Bound states of a network with twelve attractive vertices and four leads

The wires are AB, AC, AD, CE, EF, FG, HK, IL of length 1; BD, GH, GI, IJ, JM of length 2. Half-infinite leads start at G, J, K and M. A continuous ψ has the energy ∫ψ′² + Σαψ(vertex)², with α = −2 at F, H, J, K, L and M; α = −1 at A, B, C, D, E and G; α = 0 at I. Count the levels λ = −κ² below the continuum, and bound them.

Bounds on λ and κ are rounded outwards (lower ones down, upper ones up), and for the supersolution κ coth κℓ is rounded down and κ/sinh κℓ up. Percentages and factors come from the printed bounds, and are rounded up.

For given vertex values, named after the vertices, the least energy is approached with ψ linear on the wires and nearly constant on the leads:

2A² + B²/2 + C² + D²/2 + E² + G² − H²/2 + 2I² − J² − K² − L² − 3M²/2 − 2AB − 2AC − 2AD − BD − 2CE − 2EF − 2FG − GH − GI − 2HK − IJ − 2IL − JM
= −(K + H)² + (1/2)(H − G)² − (L + I)² − (3/2)(M + J/3)² − (5/6)(J + 3I/5)² + (33/10)(I − 5G/33)² + (14/33)(G − 33F/14)² − (33/14)(F + 14E/33)² + (47/33)(E − 33C/47)² + (14/47)(C − 47A/14)² − (19/14)(A + 14B/19 + 14D/19)² + (47/38)(B + 9D/47)² + (56/47)D².

With six negative squares, there are exactly six negative levels.

Cutting every wire at its midpoint lowers all levels, and forcing ψ = 0 at a vertex's neighbours raises the lowest. Either way, each attractive vertex is left at the centre of a star, whose κ solves one equation.

vertex | cut star | pinned star
A | κ[3 tanh(κ/2)] = 1, κ ≤ 0.84 | unbound: Σ1/ℓ = 3 ≥ 1
B, D | κ[tanh(κ/2) + tanh(κ)] = 1, κ ≤ 0.888 | unbound: Σ1/ℓ = 3/2 ≥ 1
C, E | κ[2 tanh(κ/2)] = 1, κ ≤ 1.044 | unbound: Σ1/ℓ = 2 ≥ 1
F | κ[2 tanh(κ/2)] = 2, κ ≤ 1.544 | unbound: Σ1/ℓ = 2 ≥ 2
G | κ[1 + tanh(κ/2) + 2 tanh(κ)] = 1, κ ≤ 0.474 | unbound: Σ1/ℓ = 2 ≥ 1
H | κ[tanh(κ/2) + tanh(κ)] = 2, κ ≤ 1.362 | κ[coth(κ) + coth(2κ)] = 2, κ ≥ 0.742
J | κ[1 + 2 tanh(κ)] = 2, κ ≤ 0.843 | κ[1 + 2 coth(2κ)] = 2, κ ≥ 0.583
K | κ[1 + tanh(κ/2)] = 2, κ ≤ 1.279 | κ[1 + coth(κ)] = 2, κ ≥ 0.796
L | κ[tanh(κ/2)] = 2, κ ≤ 2.4 | κ[coth(κ)] = 2, κ ≥ 1.91
M | κ[1 + tanh(κ)] = 2, κ ≤ 1.109 | κ[1 + coth(2κ)] = 2, κ ≥ 0.98

So −5.76 ≤ λ₁ ≤ −3.64.

For given vertex values, the least energy plus κ²∫ψ² is a quadratic form. Its matrix Q has the diagonal α + κ×(leads) + Σκ coth κℓ and the off-diagonals −κ/sinh κℓ. At κ = 1.98, (κ coth κℓ, κ/sinh κℓ) is (2.056, 0.558) for ℓ = 1; (1.981, 0.076) for ℓ = 2. Rounded down and applied to (1, 1, 1, 1, 1, 1, 1, 1, 2, 1, 1, 20, 1), Q gives

A: 5.168×1 − 0.558×(1 + 1 + 1) = 3.494
B: 3.037×1 − 0.558×1 − 0.076×1 = 2.403
C: 3.112×1 − 0.558×(1 + 1) = 1.996
D: 3.037×1 − 0.558×1 − 0.076×1 = 2.403
E: 3.112×1 − 0.558×(1 + 1) = 1.996
F: 2.112×1 − 0.558×(1 + 1) = 0.996
G: 6.998×1 − 0.558×1 − 0.076×(1 + 2) = 6.212
H: 2.037×1 − 0.076×1 − 0.558×1 = 1.403
I: 6.018×2 − 0.076×(1 + 1) − 0.558×20 = 0.724
J: 3.942×1 − 0.076×(2 + 1) = 3.714
K: 2.036×1 − 0.558×1 = 1.478
L: 0.056×20 − 0.558×2 = 0.004
M: 1.961×1 − 0.076×1 = 1.885

Such a positive vector with no negative row (a supersolution) makes Q positive semidefinite, so λ₁ ≥ −3.9204. In general Q has one negative pivot for each level below −κ². Take the pivots from A to M.

At κ = 1.975 they are 5.16, 2.97, 3.04, 2.96, 3.00, 2.00, 6.82, 2.03, 6.00, 3.93, 1.87, 0.00052, 1.95, and at 1.974 the negative one is L's −0.00044, so −3.9007 ≤ λ₁ ≤ −3.8966.
At κ = 1.278 they are 3.48, 1.62, 1.80, 1.51, 1.65, 0.625, 3.40, 0.775, 4.07, 1.86, 0.0019, −0.657, 0.550, and at 1.277 the negative ones are K's −0.0021 and L's −0.65, so −1.6333 ≤ λ₂ ≤ −1.6307.
At κ = 1.089 they are 3.10, 1.26, 1.48, 1.03, 1.24, 0.185, −0.0055, 11.8, 4.07, 1.31, 0.242, −0.913, 0.158, and at 1.088 the negative ones are G's −0.066, K's −0.10 and L's −0.67, so −1.1860 ≤ λ₃ ≤ −1.1837.
At κ = 1.016 they are 2.97, 1.13, 1.35, 0.809, 1.06, −0.034, 24.4, 0.371, 3.42, 1.10, −1.59, −0.891, 0.00092, and at 1.015 the negative ones are F's −0.038, K's −1.6, L's −0.89 and M's −0.0013, so −1.0323 ≤ λ₄ ≤ −1.0302.
At κ = 0.814 they are 2.64, 0.785, 0.999, −0.041, 6.68, 0.303, 0.124, −0.802, 3.07, 0.537, 0.683, −1.21, −0.512, and at 0.813 the negative ones are D's −0.047, G's −0.025, K's −0.42, L's −0.89 and M's −0.51, so −0.6626 ≤ λ₅ ≤ −0.6609.
At κ = 0.512 they are 2.26, 0.343, 0.285, −8.39, 0.538, −1.53, 2.52, −0.321, 2.36, −0.236, 2.44, −1.18, 0.0087, and at 0.511 the negative ones are D's −8.5, F's −1.5, H's −0.32, J's −0.24, L's −1.2 and M's −0.00073, so −0.2622 ≤ λ₆ ≤ −0.2611.

Against those upper bounds, κ² of the deepest cut stars overstates the binding energies by at most 48%, 47%, 57%, 59%, 87% and a factor of 4.2, and the supersolution, with κ set just above the numerical ground state's, overstates the first by at most 0.62%.

With R the inverse of the zero-energy form's matrix, changing one α by −1/Rᵥᵥ makes that form singular, and a level passes through zero.

vertex | α | Rᵥᵥ | the count becomes
A | −1 | 0 | 6 for every α
B | −1 | 47/56 | 7 for α < −103/47 ≈ −2.19
C | −1 | 47/14 | 7 for α < −61/47 ≈ −1.30
D | −1 | 47/56 | 7 for α < −103/47 ≈ −2.19
E | −1 | 33/14 | 7 for α < −47/33 ≈ −1.42
F | −2 | 0 | 6 for every α
G | −1 | 33/14 | 7 for α < −47/33 ≈ −1.42
H | −2 | 61/14 | 7 for α < −136/61 ≈ −2.23
I | 0 | 5/14 | 7 for α < −14/5
J | −2 | −15/14 | 5 for α ≥ −16/15 ≈ −1.07
K | −2 | 47/14 | 7 for α < −108/47 ≈ −2.30
L | −2 | −9/14 | 5 for α ≥ −4/9 ≈ −0.444
M | −2 | −11/14 | 5 for α ≥ −8/11 ≈ −0.727